Magnetization curves of an Ising model on the breathing pyrochlore lattice, with J₁, J₂ and J₃

The infinite breathing pyrochlore lattice has sites (0,0,0), (2,2,0), (2,0,2), (0,2,2), repeated with periods (5,5,0), (5,0,5) and (0,5,5), with metric R² = x² + y² + z². Each site has a spin σ = ±1, and H = Σ J σᵢσⱼ, counting each pair once, with couplings labelled by symmetry class.

class | R² | example | pairs per site
1 | 8 | (0,0,0) to (2,2,0) | 3/2
2 | 18 | (−3,−3,0) to (0,0,0) | 3/2
3 | 38 | (0,0,0) to (5,−3,2) | 6

Bound the least energy per site E₀ at each magnetization M from 0 to 1, for (J₁, J₂, J₃) = (10, 4, 1), (12, −4, −1), (−4, −1, 1), (10, 2, −1) and (8, −1, 2).

With spatial averages M = ⟨σ⟩ and C = ⟨σᵢσⱼ⟩, the energy per site is E = (3/2)J₁C₁ + (3/2)J₂C₂ + 6J₃C₃. An inequality that holds in every state of a small cluster can be averaged over all the cluster's symmetry images. That makes it a linear constraint on these moments in any configuration, periodic or not. Below, a, b, c, … are the values on a cluster's sites, in order, and brackets give the classes of their pairs. Coexisting domains of two structures attain the chord between their points (M, E). Kanamori's method proves a chord to be E₀ by writing E minus the chord as a sum of nonnegative terms.

For (10, 4, 1), E = 15C₁ + 6C₂ + 6C₃. A search of periodic cells suggests these structures, with moments (M, C₁, C₂, C₃):
I: σ = −1 only where x ≡ 0 mod 5 (4-site cell); (0, −1/3, −1/3, −1/3); E = −9
II: σ = −1 only where x − z ≡ 3 mod 5 (4-site cell); (1/2, 0, 0, 0); E = 0
III: σ = +1 everywhere; (1, 1, 1, 1); E = 27

On the regular tetrahedron a (0,−3,−3), b (−3,0,−3), c (−3,−3,0), d (0,0,0) [all pairs in class 2], ⟨(a+b+c+d−1)²⟩ = 5 − 8M + 12C₂ ≥ 1, as the sum is odd, so L₁ = 1 − 2M + 3C₂ ≥ 0.
On the regular tetrahedron a (0,0,0), b (2,2,0), c (2,0,2), d (0,2,2) [all pairs in class 1], ⟨(a+b+c+d−1)²⟩ = 5 − 8M + 12C₁ ≥ 1, so L₂ = 1 − 2M + 3C₁ ≥ 0.
On the tetrahedron a (−3,−3,0), b (0,0,0), c (2,0,2), d (0,2,2) [bc, bd, cd in class 1; ab in 2; ac, ad in 3], ⟨(a+b+c+d−1)²⟩ = 5 − 8M + 6C₁ + 2C₂ + 4C₃ ≥ 1, so L₃ = 2 − 4M + 3C₁ + C₂ + 2C₃ ≥ 0.
Chord I–II is exact, as E − (18M − 9) = L₁ + 2L₂ + 3L₃ ≥ 0.
On (0,0,0), (5,−3,2) [in class 3], L₄ = ⟨(1−a)(1−b)⟩ = 1 − 2M + C₃ ≥ 0.
On (−3,−3,0), (0,0,0) [in class 2], L₅ = ⟨(1−a)(1−b)⟩ = 1 − 2M + C₂ ≥ 0.
On (0,0,0), (2,2,0) [in class 1], L₆ = ⟨(1−a)(1−b)⟩ = 1 − 2M + C₁ ≥ 0.
Chord II–III is exact, as E − (54M − 27) = 6L₄ + 6L₅ + 15L₆ ≥ 0.

So in a field, with energy E − hM, M = 0 for 0 < h < 18, M = 1/2 for 18 < h < 54 and M = 1 for h > 54. A linear program at fixed M also bounds E₀, starting from the range that the one-site moment leaves each term alone (Fréchet's inequalities). The table gives its bound at the M of I and II as larger clusters are admitted, and the worst gap there, relative to the 9 by which I beats a random arrangement with the same M, which has E = 0.

M | 0 | 1/2 | gap
each term alone (Fréchet) | −27 | 0 | 200%
plus L on ≤ 4 sites | −9 | 0 | 0

For (12, −4, −1), E = 18C₁ − 6C₂ − 6C₃. The candidates are:
IV: σ = −1 only where y ≡ 0, 7 mod 10 (8-site cell); (0, −1/3, 1, −1/3); E = −10
V: σ = −1 only at (0,−3,−3), (−3,0,−3), (−3,−3,0), (0,0,0), with periods (10,0,0), (0,10,0), (0,0,10) (16-site cell); (1/2, 0, 1, 0); E = −6
III: M = 1, E = 6

On (−3,−3,0), (0,0,0), (2,0,2) [bc in 1; ab in 2; ac in 3], (b+c−a)² ≥ 1 gives L₇ = 1 + C₁ − C₂ − C₃ ≥ 0.
Chord IV–V is exact, as E − (8M − 10) = 4L₂ + 6L₇ ≥ 0.
Chord V–III is exact, as E − (24M − 18) = 12L₆ + 6L₇ ≥ 0.
So M = 0 for 0 < h < 8, M = 1/2 for 8 < h < 24 and M = 1 for h > 24. At M = 0 the linear program's bound, with Fréchet's inequalities always kept, drops from −10 to −82/5 without L₂ and −18 without L₇. No other single L matters there.

For (−4, −1, 1), E = −6C₁ − (3/2)C₂ + 6C₃. The candidates are:
VI: σ = −1 only where y ≡ 0 mod 2 (8-site cell); (0, 1, −1/3, −1/3); E = −15/2
VII: σ = −1 only at (0,0,0), (2,2,0), (2,0,2), (0,2,2), with periods (10,0,0), (0,10,0), (0,0,10) (16-site cell); (1/2, 1, 0, 0); E = −6
III: M = 1, E = −3/2

On the sites of L₇, (a−b+c)² ≥ 1 gives L₈ = 1 − C₁ − C₂ + C₃ ≥ 0.
Chord VI–VII is exact, as E − (3M − 15/2) = (3/2)L₁ + 6L₈ ≥ 0.
Chord VII–III is exact, as E − (9M − 21/2) = (9/2)L₄ + (3/2)L₈ + (9/2)(1 − C₁) ≥ 0.
So M = 0 for 0 < h < 3, M = 1/2 for 3 < h < 9 and M = 1 for h > 9. At M = 0 the linear program's bound drops from −15/2 to −21/2 without L₁ and −27/2 without L₈. No other single L matters there.

For (10, 2, −1), E = 15C₁ + 3C₂ − 6C₃. The candidates are:
VIII: σ = −1 only where 2x + y ≡ 0, 1, 2, 9 mod 10 (8-site cell); (0, −1/3, −1/3, 1/3); E = −8
IX: σ = −1 only at (2,5,−3), (0,0,0), (5,−3,2), (−3,2,5), with periods (10,0,0), (0,10,0), (0,0,10) (16-site cell); (1/2, 0, 0, 1/2); E = −3
III: M = 1, E = 12

On (−5,2,−3), (−3,−3,0), (0,0,0) [bc in 2; ab, ac in 3], (b+c−a)² ≥ 1 gives L₉ = 1 + C₂ − 2C₃ ≥ 0.
Chord VIII–IX is exact, as E − (10M − 8) = 5L₂ + 3L₉ ≥ 0.
Chord IX–III is exact, as E − (30M − 18) = 15L₆ + 3L₉ ≥ 0.
So M = 0 for 0 < h < 10, M = 1/2 for 10 < h < 30 and M = 1 for h > 30. At M = 0 the linear program's bound drops from −8 to −204/13 without L₂ and −12 without L₉. No other single L matters there.

For (8, −1, 2), E = 12C₁ − (3/2)C₂ + 12C₃. The candidates are:
IV: M = 0, E = −19/2
X: σ = −1 only at (0,2,−8), (−3,2,−5), (0,5,−5), (−3,−3,0), (0,0,0), (2,2,0), (5,5,0), (0,−3,7), (−3,0,7), (5,2,7), (2,5,7), (2,0,12), with periods (10,0,0), (0,10,0), (5,5,20) (32-site cell); (1/4, −1/6, 1/3, −1/3); E = −13/2
V: M = 1/2, E = −3/2
III: M = 1, E = 45/2

On (−5,2,−3), (0,0,0), (−3,5,2) [all pairs in class 3], (a+b+c)² ≥ 1 gives L₁₀ = 1 + 3C₃ ≥ 0.
On a cluster of 14 sites, optimized weights (not listed), checked on all 2¹⁴ states, give L₁₁ = 19 − 24M + 8C₁ − 7C₂ + 28C₃ ≥ 0.
Chord IV–X is exact, as E − (12M − 19/2) = (24/7)L₂ + 2L₁₀ + (3/14)L₁₁ ≥ 0.
On a (0,−3,−3), b (−5,2,−3), c (0,0,0), d (2,2,0), e (2,0,2), f (−3,5,2), add these lines, whose means follow the arrows:
  −(a + b) − 2(c + d + e + f) → −10M
  cd + ce + de → 3C₁
  ad + ae + bc + bf + cf + df → 6C₃
  ef − ab → 0, in a further class 4′, with R² = 50
Over 2⁶ states the least sum is −5, so L₁₂ = 5 − 10M + 3C₁ + 6C₃ ≥ 0.
Chord X–V is exact, as E − (20M − 23/2) = (17/7)L₂ + (3/14)L₁₁ + L₁₂ ≥ 0.
Chord V–III is exact, as E − (48M − 51/2) = 12L₄ + 12L₆ + (3/2)(1 − C₂) ≥ 0.
So M = 0 for 0 < h < 12, M = 1/4 for 12 < h < 20, M = 1/2 for 20 < h < 48 and M = 1 for h > 48. At M = 0 the linear program's bound drops from −19/2 to −3585/278 without L₂ and −65/6 without L₁₀. No other single L matters there.

The searches whose results were kept took 0.7 s.